The magnetization curve of the spin-1 XX two-leg ladder

Each cell n ∈ ℤ has spins aₙ and bₙ of length 1 (ħ = 1), and

H = H₀ − h Sᶻ_total, with H₀ = Σₙ [aˣₙaˣₙ₊₁ + aʸₙaʸₙ₊₁ + bˣₙbˣₙ₊₁ + bʸₙbʸₙ₊₁ + aˣₙbˣₙ + aʸₙbʸₙ].

Bound M, the ground state's Sᶻ per cell, for h ≥ 0.

Bounds on energies, M and h are rounded outwards (lower ones down, upper ones up). Widths come from the printed bounds.

Let e(h) be the ground-state energy per cell. At h = 2, the translates of

K = aˣ₁aˣ₂ + aʸ₁aʸ₂ + bˣ₁bˣ₂ + bʸ₁bʸ₂ + 0.5 (aˣ₁bˣ₁ + aʸ₁bʸ₁) + 0.5 (aˣ₂bˣ₂ + aʸ₂bʸ₂) − aᶻ₁ − aᶻ₂ − bᶻ₁ − bᶻ₂

add up to H. The lowest sectors of K begin at −4.315 for total Sᶻ = 1 (16 states), −4.616 for 2 (10), −4.5 for 3 (4) and −4 for 4 (1). The lowest is a root of 2λ⁴ + 16λ³ + 33λ² + 4λ − 19. So e(2) ≥ −4.616.

Below, L ≤ e comes in the same way from clusters of up to seven spins, with optimized weights. These are separate certificates, which are not printed, and L(2) = −4.49 improves on the bound from K. A matrix-product state with ⟨H₀⟩ ≤ ε and magnetization m (both rounded safely) gives e ≤ U = ε − hm, rounded up. Reversing all spins shows that M ≥ 0 for h > 0. A ground state at h is a trial state at h′, so (h′ − h)M ≤ U(h) − L(h′), and the best h′ on each side gives the last column. A cluster certificate proves M = 2 for h > 3.001.

h | ε | m | U | L | proved M
0 | −3.2141 | 0 | −3.2141 | −3.313 | within ±0.34
0.25 | −3.1955 | 0.1486 | −3.2326 | −3.323 | 0 to 0.48
0.5 | −3.1395 | 0.2978 | −3.2884 | −3.386 | 0 to 0.64
0.75 | −3.0454 | 0.4483 | −3.3816 | −3.468 | 0.11 to 0.76
1 | −2.9124 | 0.6003 | −3.5127 | −3.604 | 0.25 to 0.92
1.25 | −2.7391 | 0.7543 | −3.6819 | −3.761 | 0.42 to 1.05
1.5 | −2.5241 | 0.9106 | −3.89 | −3.971 | 0.57 to 1.20
1.75 | −2.266 | 1.0694 | −4.1374 | −4.206 | 0.75 to 1.35
2 | −1.9626 | 1.2312 | −4.425 | −4.49 | 0.90 to 1.48
2.25 | −1.6111 | 1.3965 | −4.7532 | −4.809 | 1.09 to 1.64
2.5 | −1.2066 | 1.5668 | −5.1236 | −5.165 | 1.26 to 1.76
2.75 | −0.7354 | 1.7462 | −5.5374 | −5.572 | 1.48 to 1.86
3 | 0.00001 | 2 | −5.99999 | −6.00001 | 1.71 to 2
3.25 | 0 | 2 | −6.5 | −6.5 | 2

The trial magnetization rises at every step of this grid until it saturates.

At h = 1.5, the rows 1 and 2 give (−3.604 + 3.89)/0.5 ≤ M ≤ (−3.89 + 4.49)/0.5. That interval depends on the cluster (a run of sites in the order a₁, b₁, a₂, …) as follows.

best of up to three clusters of each length, by the sum of both L | L(1) | L(2) | M(1.5) | width, as a part of saturation | time
a₁…b₂ | −3.815 | −4.616 | 0.15 to 1.46 | 66% | 0.04 s
a₁…a₃ | −3.692 | −4.561 | 0.39 to 1.35 | 48% | 0.1 s
a₁…b₃ | −3.627 | −4.498 | 0.52 to 1.22 | 35% | 0.3 s
first table (up to 7 spins) | −3.604 | −4.49 | 0.57 to 1.20 | 32% | 1 s

The rounded table can't prove an exactly flat plateau, but it limits how wide one can be. A state of magnetization M has ⟨H₀⟩ ≥ L + hM for every row of the first table. To be a ground state it must lie at or below every trial energy, which is possible only between the fields listed here for chosen values of M.

M | ⟨H₀⟩ ≥ | lowest h | highest h
0 | −3.313 | 0 | (−3.1395 + 3.313)/0.2978 ≤ 0.59
1 | −2.456 | (−2.456 + 2.7391)/(1 − 0.7543) ≥ 1.15 | (−1.6111 + 2.456)/(1.3965 − 1) ≤ 2.14